BC₄²⁸⁺ as a twisted bow tie: a two-sided bound from Temple's inequality, with the next level bounded by Sturmians

An electron moves around these fixed nuclei, with positions (x, y, z) in bohr:
  1: charge 5 at (0, 0, 0)
  2: charge 6 at (0.096, 0, 0.209)
  3: charge 6 at (−0.096, 0, 0.209)
  4: charge 6 at (0, 0.096, −0.209)
  5: charge 6 at (0, −0.096, −0.209)
E is the ground-state energy. In atomic units, without the constant repulsion between the nuclei, H = −∇²/2 + V, where V is the sum over the nuclei of −(charge)/(distance from the nucleus). Write Δ for ∇².
A variational calculation with many Gaussians gives E ≈ −112.52 (computed). It guides the search, but the proof does not rely on it. The task is to bound E from both sides, without a basis set. Proved bounds are rounded outwards at each step, and the window comes from the printed bounds.

Let E₁ be the next level among states that are even in x and y, as the lowest one is. On these states (H − E)(H − E₁) ≥ 0, as no level lies between. For a trial state with mean ⟨H⟩ < E₁ and variance σ² = ⟨H²⟩ − ⟨H⟩², that gives
  ⟨H⟩ − σ²/(E₁ − ⟨H⟩) ≤ E ≤ ⟨H⟩ (Temple's inequality).
E₁ may be replaced by a proved lower bound that is still above ⟨H⟩, but not by a variational estimate, which is too high. So first bound E₁ from below.

Let T = (k² − ∇²)/2. By the Birman–Schwinger principle, H has as many levels below −k²/2 as −kT⁻¹V has eigenvalues above k. For one nucleus of charge Z, that operator's eigenvalues are Z/n, and its eigenfunctions are the Sturmians of shell n, which are hydrogen-like orbitals that all have the exponent k. Keep the shells n ≤ N on each nucleus, and raise its other eigenvalues to Z/(N + 1). In the inner product ⟨f|T|g⟩, that gives
  −kT⁻¹V ≤ C + F,
where the number C is the sum of Z/(N + 1) over the nuclei, and F is the sum of Z(1/n − 1/(N + 1)) times the projection on each shell that is kept. F has finite rank, so its eigenvalues are those of a small matrix of the Sturmians' overlaps. These are polynomials times exponentials, such as (1 + kR) exp(−kR) for two 1s Sturmians a distance R apart. If C plus F's second largest eigenvalue on these states is at most k, then E₁ ≥ −k²/2. Each step tries one more shell on each group of nuclei, up to N = 3, and keeps the best if it gains enough. Here are the smallest such k, rounded up, as shells are added, where N is listed for the groups of nuclei {1} and {2, 3, 4, 5}:
  N | size of the matrix | C | k | F's two largest eigenvalues | −k²/2, rounded down
  1, 1 | 3 | 14.500 | 18 | 3.621, 3.402 | −162.0
  2, 1 | 5 | 13.667 | 17.3 | 4.079, 3.623 | −149.7
  1, 2 | 9 | 10.500 | 15.5 | 5.638, 4.978 | −120.2 (kept)
  2, 2 | 11 | 9.667 | 15.1 | 6.243, 5.321 | −114.1
  1, 3 | 21 | 8.500 | 14.6 | 7.236, 6.020 | −106.6 (kept)
  2, 3 | 23 | 7.667 | 14.2 | 8.040, 6.434 | −100.9 (kept)
  3, 3 | 27 | 7.250 | 14.1 | 8.486, 6.776 | −99.5 (kept)
At k = 14.1, the condition was verified in interval arithmetic, which proves E₁ ≥ −99.5.

Terms that are alike share a coefficient, and are written as sums:
  Σ is over all the nuclei
  Σ_A is over nucleus 1
  Σ_B is over nuclei 2, 3, 4 and 5
  Σ_K is over the pairs (2, 3) and (4, 5), 0.19 apart
  Σ_L is over the pairs (1, 2), (1, 3), (1, 4) and (1, 5), 0.23 apart
  Σ_T is over the triples (1, 2, 3) and (1, 4, 5)
Inside a sum, a, b and d are the electron's distances from the first, second and third nucleus. So |∇a| = 1 and Δa = 2/a, and c = ∇a·∇b is the cosine of the angle between the directions to the two nuclei. Also r² = x² + y² + z².

Now take ψ = P, with P a combination of Slater-like functions, so that Hψ = VP − ΔP/2. The variance is the mean square of Hψ/ψ − ⟨H⟩, the deviation of the local energy. The tables of regions show where that is large, but do not steer the search. Each round scans a fixed list of functions, with exponents and constants sized from the variational calculation, skipping any that are nearly combinations of those in use. Of the candidates that do not raise ⟨H⟩ too far, it keeps the one that gives the least σ². The others shown are sampled afterwards, favouring a low σ² or ⟨H⟩ but leaving out near-ties with the one kept. These rounds are only computed, and the last state is then treated rigorously.

Using the computed E, draw an exponent at random near 0.9√(−2E), and round it. Start with equal orbitals on all the nuclei, P = Σ(exp(−13a)).
Then ⟨H⟩ ≈ −105.6 and σ² ≈ 3500. Temple's correction is about 3500/6.1 ≈ 570.

Round 1. The variance comes from these regions:
  region | probability | share of σ² | mean deviation there
  within 0.05 of nucleus 1 | 2% | 18% | 90
  within 0.05 of nucleus 2, 3, 4 or 5 | 9% | 67% | 110
  in between | 88% | 15% | −13
  over 0.3 from every nucleus | 1% | under 0.5% | −9
Some of the candidates have these Laplacians:
  f = Σ_B(a exp(−20a)), Δf = Σ_B((2/a − 80 + 400a) exp(−20a)).
  f = Σ_L((a + b) exp(−6.5a − 6.5b)), Δf = Σ_L((2/a − 13(a + b)/a + 2/b − 13(a + b)/b − 26(1 + c) + 84.5(1 + c)(a + b)) exp(−6.5a − 6.5b)).
  f = Σ_B(exp(−20a)), Δf = Σ_B((400 − 40/a) exp(−20a)).
With the coefficients that minimize σ² for each of the 79 candidates, the results include:
  function | its coefficient | ⟨H⟩ | σ²
  Σ_B(a exp(−20a)) | 8.5 | −105.97 | 1170
  Σ_T(exp(−4.4a − 4.4b − 4.4d)) | 18 | −111.82 | 98.2
  Σ_L((a + b) exp(−6.5a − 6.5b)) | 10 | −111.07 | 145
  Σ_B(exp(−20a)) | −0.48 | −109.27 | 1330
Keep Σ_T(exp(−4.4a − 4.4b − 4.4d)). Rounded, P = Σ(exp(−13a)) + 20 Σ_T(exp(−4.4a − 4.4b − 4.4d)).
Then ⟨H⟩ ≈ −111.8 and σ² ≈ 99. Temple's correction is about 99/12 ≈ 8.3.

Round 2. The variance comes from these regions:
  region | probability | share of σ² | mean deviation there
  within 0.05 of nucleus 1 | 2% | 4% | 3
  within 0.05 of nucleus 2, 3, 4 or 5 | 5% | 4% | 5
  in between | 92% | 92% | within ±0.5
  over 0.3 from every nucleus | 1% | under 0.5% | −3
Some of the candidates have these Laplacians:
  f = Σ_A(exp(−20a)), Δf = Σ_A((400 − 40/a) exp(−20a)).
  f = Σ_A(exp(−13a)), Δf = Σ_A((169 − 26/a) exp(−13a)).
  f = exp(−20√(0.1 + r²)), Δf = (400r²/(0.1 + r²) + 20r²/((0.1 + r²)√(0.1 + r²)) − 60/√(0.1 + r²)) exp(−20√(0.1 + r²)).
  f = Σ_A(a² exp(−13a)), Δf = Σ_A((6 − 78a + 169a²) exp(−13a)).
  f = Σ_L((b² − a²) exp(−40b)), Δf = Σ_L((80a²/b − 240b − 1600a² + 160ac + 1600b²) exp(−40b)).
  f = exp(−13√(0.1 + r²)), Δf = (169r²/(0.1 + r²) + 13r²/((0.1 + r²)√(0.1 + r²)) − 39/√(0.1 + r²)) exp(−13√(0.1 + r²)).
With the coefficients that minimize σ² for each of the 78 candidates, the results include:
  function | its coefficient | ⟨H⟩ | σ²
  Σ_A(exp(−20a)) | −0.23 | −111.80 | 94.3
  Σ_A(exp(−13a)) | no gain (meaning under about 1%)
  exp(−20√(0.1 + r²)) | 690 | −112.34 | 27.7
  Σ_A(a² exp(−13a)) | 70 | −112.02 | 67.6
  Σ_L((b² − a²) exp(−40b)) | no gain
  exp(−13√(0.1 + r²)) | 61 | −112.42 | 17.0
  Σ_L((a + b) exp(−6.5a − 6.5b)) | 6.7 | −112.34 | 15.9
Keep Σ_L((a + b) exp(−6.5a − 6.5b)). Rounded, P = Σ(exp(−13a)) + 9 Σ_T(exp(−4.4a − 4.4b − 4.4d)) + 7 Σ_L((a + b) exp(−6.5a − 6.5b)).
Then ⟨H⟩ ≈ −112.3 and σ² ≈ 16. Temple's correction is about 16/13 ≈ 1.2.

Round 3. The variance comes from these regions:
  region | probability | share of σ² | mean deviation there
  within 0.05 of nucleus 1 | 2% | 5% | −3
  within 0.05 of nucleus 2, 3, 4 or 5 | 4% | 4% | −3.2
  in between | 92% | 77% | within ±0.05
  over 0.3 from every nucleus | 2% | 14% | 10
Some of the candidates have these Laplacians:
  f = Σ_L((a + b)² exp(−6.5a − 6.5b)), Δf = Σ_L((4(a + b)/a − 13(a + b)²/a + 4(a + b)/b − 13(a + b)²/b + 4(1 + c) − 52(1 + c)(a + b) + 84.5(1 + c)(a + b)²) exp(−6.5a − 6.5b)).
  f = Σ_A(a³ exp(−13a)), Δf = Σ_A((12a − 104a² + 169a³) exp(−13a)).
  f = Σ_L((b² − a²) exp(−20b)), Δf = Σ_L((40a²/b − 120b − 400a² + 80ac + 400b²) exp(−20b)).
With the coefficients that minimize σ² for each of the 77 candidates, the results include:
  function | its coefficient | ⟨H⟩ | σ²
  Σ_L((a + b)² exp(−6.5a − 6.5b)) | −9.3 | −112.505 | 4.43
  Σ_A(exp(−13a)) | no gain
  exp(−13√(0.1 + r²)) | 29 | −112.383 | 14.1
  Σ_A(a³ exp(−13a)) | −170 | −112.490 | 4.78
  Σ_L((b² − a²) exp(−20b)) | no gain
Keep Σ_L((a + b)² exp(−6.5a − 6.5b)). Rounded, P = Σ(exp(−13a)) + 7 Σ_T(exp(−4.4a − 4.4b − 4.4d)) + 13 Σ_L((a + b) exp(−6.5a − 6.5b)) − 9.3 Σ_L((a + b)² exp(−6.5a − 6.5b)).
Then ⟨H⟩ ≈ −112.50 and σ² ≈ 4.5. Temple's correction is about 4.5/13 ≈ 0.35.

Round 4. The variance comes from these regions:
  region | probability | share of σ² | mean deviation there
  within 0.05 of nucleus 1 | 3% | 21% | 3
  within 0.05 of nucleus 2, 3, 4 or 5 | 4% | 20% | −3.0
  in between | 92% | 55% | 0.1
  over 0.3 from every nucleus | 1% | 4% | −2.5
Some of the candidates have these Laplacians:
  f = Σ_L(exp(−6.5a − 13b)), Δf = Σ_L((−13/a − 26/b + 211.25 + 169c) exp(−6.5a − 13b)).
  f = Σ_L(exp(−13b)/(0.5 + a)), Δf = Σ_L((−26/(b(0.5 + a)) + 169/(0.5 + a) − 2/(a(0.5 + a)²) + 26c/(0.5 + a)² + 2/(0.5 + a)³) exp(−13b)).
  f = Σ_B(a exp(−13a)), Δf = Σ_B((2/a − 52 + 169a) exp(−13a)).
  f = r² exp(−13√(0.03 + r²)), Δf = (6 + 169r⁴/(0.03 + r²) + 13r⁴/((0.03 + r²)√(0.03 + r²)) − 91r²/√(0.03 + r²)) exp(−13√(0.03 + r²)).
With the coefficients that minimize σ² for each of the 76 candidates, the results include:
  function | its coefficient | ⟨H⟩ | σ²
  Σ_L(exp(−6.5a − 13b)) | 1.4 | −112.513 | 1.70
  Σ_L(exp(−13b)/(0.5 + a)) | 0.17 | −112.504 | 2.98
  Σ_B(a exp(−13a)) | −1.0 | −112.510 | 3.75
  r² exp(−13√(0.03 + r²)) | −31 | −112.502 | 4.28
Keep Σ_L(exp(−6.5a − 13b)). Rounded, P = Σ(exp(−13a)) + 7.5 Σ_T(exp(−4.4a − 4.4b − 4.4d)) + 17.5 Σ_L((a + b) exp(−6.5a − 6.5b)) − 12 Σ_L((a + b)² exp(−6.5a − 6.5b)) + 1.4 Σ_L(exp(−6.5a − 13b)).
Then ⟨H⟩ ≈ −112.51 and σ² ≈ 1.7. Temple's correction is about 1.7/13 ≈ 0.13.

Round 5. The variance comes from these regions:
  region | probability | share of σ² | mean deviation there
  within 0.05 of nucleus 1 | 3% | 1% | −0.6
  within 0.05 of nucleus 2, 3, 4 or 5 | 4% | 22% | −1.7
  in between | 92% | 70% | 0.1
  over 0.3 from every nucleus | 1% | 7% | −1.9
Some of the candidates have these Laplacians:
  f = Σ_L(b² exp(−13a)), Δf = Σ_L((6 − 26b²/a + 169b² − 52bc) exp(−13a)).
  f = z² exp(−13√(0.03 + r²))/(0.03 + r²), Δf = (2/(0.03 + r²) − 91z²/((0.03 + r²)√(0.03 + r²)) − 14z²/(0.03 + r²)² + 169r²z²/(0.03 + r²)² + 65r²z²/((0.03 + r²)²√(0.03 + r²)) + 8r²z²/(0.03 + r²)³) exp(−13√(0.03 + r²)).
  f = Σ_B(a exp(−40a)), Δf = Σ_B((2/a − 160 + 1600a) exp(−40a)).
  f = Σ_K((a² − b²) exp(−40a) + (b² − a²) exp(−40b)), Δf = Σ_K((−240a + 80b²/a + 1600a² − 1600b² + 160bc) exp(−40a) + (80a²/b − 240b − 1600a² + 160ac + 1600b²) exp(−40b)).
With the coefficients that minimize σ² for each of the 75 candidates, the results include:
  function | its coefficient | ⟨H⟩ | σ²
  r² exp(−13√(0.03 + r²)) | no gain
  Σ_L(b² exp(−13a)) | no gain
  z² exp(−13√(0.03 + r²))/(0.03 + r²) | −3.7 | −112.5150 | 1.30
  Σ_K(exp(−13b)/(0.2 + a) + exp(−13a)/(0.2 + b)) | no gain
  Σ_B(a exp(−40a)) | 1.1 | −112.5143 | 1.28
  Σ_T(abd exp(−4.4a − 4.4b − 4.4d)) | 26 | −112.5139 | 1.67
  Σ_K((a² − b²) exp(−40a) + (b² − a²) exp(−40b)) | 1.3 | −112.5143 | 1.12
Keep Σ_K((a² − b²) exp(−40a) + (b² − a²) exp(−40b)). Rounded, P = Σ(exp(−13a)) + 6.6 Σ_T(exp(−4.4a − 4.4b − 4.4d)) + 17.2 Σ_L((a + b) exp(−6.5a − 6.5b)) − 11.8 Σ_L((a + b)² exp(−6.5a − 6.5b)) + 1.7 Σ_L(exp(−6.5a − 13b)) + 1.3 Σ_K((a² − b²) exp(−40a) + (b² − a²) exp(−40b)).
Then ⟨H⟩ ≈ −112.514 and σ² ≈ 1.1. Temple's correction is about 1.1/13 ≈ 0.085.

Round 6. The variance comes from these regions:
  region | probability | share of σ² | mean deviation there
  within 0.05 of nucleus 1 | 3% | 3% | 0.2
  within 0.05 of nucleus 2, 3, 4 or 5 | 4% | 3% | −0.1
  in between | 92% | 81% | within ±0.05
  over 0.3 from every nucleus | 1% | 13% | −2.1
Some of the candidates have these Laplacians:
  f = Σ_A(exp(−40a)), Δf = Σ_A((1600 − 80/a) exp(−40a)).
  f = z² exp(−13√(0.1 + r²))/(0.1 + r²), Δf = (2/(0.1 + r²) − 91z²/((0.1 + r²)√(0.1 + r²)) − 14z²/(0.1 + r²)² + 169r²z²/(0.1 + r²)² + 65r²z²/((0.1 + r²)²√(0.1 + r²)) + 8r²z²/(0.1 + r²)³) exp(−13√(0.1 + r²)).
  f = Σ_K(b² exp(−13a) + a² exp(−13b)), Δf = Σ_K((6 − 26b²/a + 169b² − 52bc) exp(−13a) + (6 − 26a²/b + 169a² − 52ac) exp(−13b)).
  f = Σ_B(a³ exp(−13a)), Δf = Σ_B((12a − 104a² + 169a³) exp(−13a)).
With the coefficients that minimize σ² for each of the 74 candidates, the results include:
  function | its coefficient | ⟨H⟩ | σ²
  Σ_A(exp(−40a)) | −0.022 | −112.5146 | 1.06
  z² exp(−13√(0.1 + r²))/(0.1 + r²) | −20 | −112.5147 | 0.968
  Σ_K(b² exp(−13a) + a² exp(−13b)) | −1.2 | −112.5148 | 0.977
  z² exp(−13√(0.03 + r²))/(0.03 + r²) | −3.0 | −112.5160 | 0.825
  Σ_B(a³ exp(−13a)) | 4.8 | −112.5147 | 1.09
Keep z² exp(−13√(0.03 + r²))/(0.03 + r²). Rounded, P = Σ(exp(−13a)) + 7.7 Σ_T(exp(−4.4a − 4.4b − 4.4d)) + 17 Σ_L((a + b) exp(−6.5a − 6.5b)) − 11.5 Σ_L((a + b)² exp(−6.5a − 6.5b)) + 1.7 Σ_L(exp(−6.5a − 13b)) + 1.2 Σ_K((a² − b²) exp(−40a) + (b² − a²) exp(−40b)) − 3z² exp(−13√(0.03 + r²))/(0.03 + r²).
Then ⟨H⟩ ≈ −112.516 and σ² ≈ 0.83. Temple's correction is about 0.83/13 ≈ 0.064.

Round 7. The variance comes from these regions:
  region | probability | share of σ² | mean deviation there
  within 0.05 of nucleus 1 | 3% | 4% | 1.0
  within 0.05 of nucleus 2, 3, 4 or 5 | 4% | 7% | within ±0.05
  in between | 92% | 77% | within ±0.05
  over 0.3 from every nucleus | 1% | 12% | −1.6
Some of the candidates have these Laplacians:
  f = Σ_B(a² exp(−40a)), Δf = Σ_B((6 − 240a + 1600a²) exp(−40a)).
  f = Σ_B(a² exp(−13a)), Δf = Σ_B((6 − 78a + 169a²) exp(−13a)).
  f = Σ_A(a² exp(−20a)), Δf = Σ_A((6 − 120a + 400a²) exp(−20a)).
With the coefficients that minimize σ² for each of the 73 candidates, the results include:
  function | its coefficient | ⟨H⟩ | σ²
  Σ_B(a exp(−20a)) | 1.5 | −112.5168 | 0.670
  Σ_B(a² exp(−40a)) | 22 | −112.5163 | 0.744
  Σ_B(a² exp(−13a)) | −2.0 | −112.5159 | 0.797
  Σ_A(a² exp(−20a)) | 11 | −112.5164 | 0.788
Keep Σ_B(a exp(−20a)). Rounded, P = Σ(exp(−13a)) + 8 Σ_T(exp(−4.4a − 4.4b − 4.4d)) + 17.4 Σ_L((a + b) exp(−6.5a − 6.5b)) − 11.6 Σ_L((a + b)² exp(−6.5a − 6.5b)) + 1.8 Σ_L(exp(−6.5a − 13b)) − 0.09 Σ_K((a² − b²) exp(−40a) + (b² − a²) exp(−40b)) − 4z² exp(−13√(0.03 + r²))/(0.03 + r²) + 1.5 Σ_B(a exp(−20a)).
Then ⟨H⟩ ≈ −112.517 and σ² ≈ 0.67. Temple's correction is about 0.67/13 ≈ 0.052.
One more round still finds a gain, but only seven rounds were planned, so stop here.

For the last state kept, integration with interval arithmetic on boxes, with separate bounds at the nuclei and far away, gives −112.5211 ≤ ⟨H⟩ ≤ −112.5124 and σ² ≤ 0.683. Temple's correction is at most 0.683/13.0 ≤ 0.0526, which proves −112.5737 ≤ E ≤ −112.5124, a window of 0.061.